The form factor and inner probability of a donor at the centre of a harmonic dot, for l = 2

One particle moves in the 3D continuum with H = −½∇² + V, where V = −1/r + r²/2. Its lowest state with angular momentum l = 2 is ψ, with energy E₀. Enclose the form factor F = ⟨sin(qr)/(qr)⟩ at q = 1 and the inner probability P that r < 1, using trial functions that are r² exp(−κr) times a polynomial of n terms. Bounds are rounded outwards. Widths are taken from the printed bounds; other table entries, intermediate steps and diagnostics use unrounded values.

The bound τ is rounded up, except where it multiplies another number. The table's energies E are rounded up too.

As r² is convex in 1/r, it lies above its tangent at r = 2, 12 − 16/r. So V ≥ 6 − 9/r, and the second l = 2 level is at least β = 6 − 9²/32 = 111/32 ≈ 3.468.

Take the radial trial function φ = (1 − 10r)g, with g = r² exp(−8r/3). Averages over the density g²r² are [rᵏ] = (k + 6)!/(720×(16/3)ᵏ). Hφ = hg, with h = 37/r − 902/9 + 320r/9 + r²/2 − 5r³. The squared norm is 1 − 105/4 + 1575/8 = 1373/8, while [(1 − 10r)h] = 296/9 − 4232/9 + 16345/12 − 44737/64 − 8505/256 + 637875/2048 = 1032139/2048 ≈ 503.974 and [h²] ≈ 1531.79. So E ≈ 2.9365, which before rounding leaves the variance σ² ≈ 0.30227. By Temple and Eckart, φ's angle to ψ has tan θ ≤ τ = σ/(β − E) = 0.54980/0.53227 ≈ 1.033.

Expanding ⟨ψ|A|φ⟩ about either state shows that their means differ by at most τ(Δ + Δ_ψ), where Δ and Δ_ψ are the standard deviations of A in φ and ψ. For A = sin(r)/(r), φ has ⟨A⟩ ≈ 0.5682 and ⟨A²⟩ ≈ 0.37207, so Δ = 0.2218. The gap limits ψ's spread: Aψ's excited part has the energy ½⟨A′²⟩, so Δ_ψ² ≤ ⟨A′²⟩/(2(β − E)) ≤ 0.4847², as |A′| ≤ 1/2. So ⟨A⟩ ≤ 0.5682 + 1.033×(0.2218 + 0.4847) ≈ 1.30, and likewise ⟨A⟩ ≥ −0.162. Trivially, also ⟨A⟩ ≤ 1.

In φ, P = 1 − 190.31 exp(−16/3) ≈ 0.08119 = sin²(0.2889). A projector's angle changes by at most θ ≤ 0.8016, so P lies in [0.000, 0.787].

Each row takes the round κ with the least τ, in a range set by a numerical estimate of ⟨r⟩, with round coefficients up to n = 2 and Ritz vectors beyond, all evaluated in exact rationals. The times leave out the search:
n | κ | ms | E | σ | τ | F in φ | in ψ | P in φ | in ψ
1 | 2 | 0.2 | 3.08334 | 1.08 | 2.81 | 0.5530 | [−1.76, 1.00] | 0.1107 | [0.00, 1.00]
2 | 8/3 | 0.7 | 2.93649 | 0.550 | 1.04 | 0.5682 | [−0.17, 1.00] | 0.08119 | [0.000, 0.787]
3 | 10/3 | 1 | 2.89590 | 0.434 | 0.759 | 0.5659 | [0.05, 1.00] | 0.05838 | [0.000, 0.607]
4 | 8/3 | 2 | 2.88747 | 0.219 | 0.377 | 0.5629 | [0.313, 0.813] | 0.05825 | [0.000, 0.323]
6 | 11/3 | 3 | 2.88250 | 0.0539 | 0.0919 | 0.5654 | [0.505, 0.626] | 0.05751 | [0.022, 0.108]
8 | 11/3 | 5 | 2.88225 | 0.0148 | 0.0253 | 0.5655 | [0.548, 0.583] | 0.05759 | [0.0463, 0.0700]
12 | 9/2 | 7 | 2.88223 | 0.000999 | 0.00171 | 0.5655 | [0.5643, 0.5667] | 0.05757 | [0.0567, 0.0584]

The last intervals are 0.42% and 3.0% of their middles wide. Finite differences (uncertified) give F = 0.5655 and P = 0.05757, and the rest of the spectrum from 4.93, so β keeps 29% of the gap. The worked φ's true tan θ is 0.11, against 1.1. For F, the true Δ_ψ is 0.194, against the last row's bound of 0.462.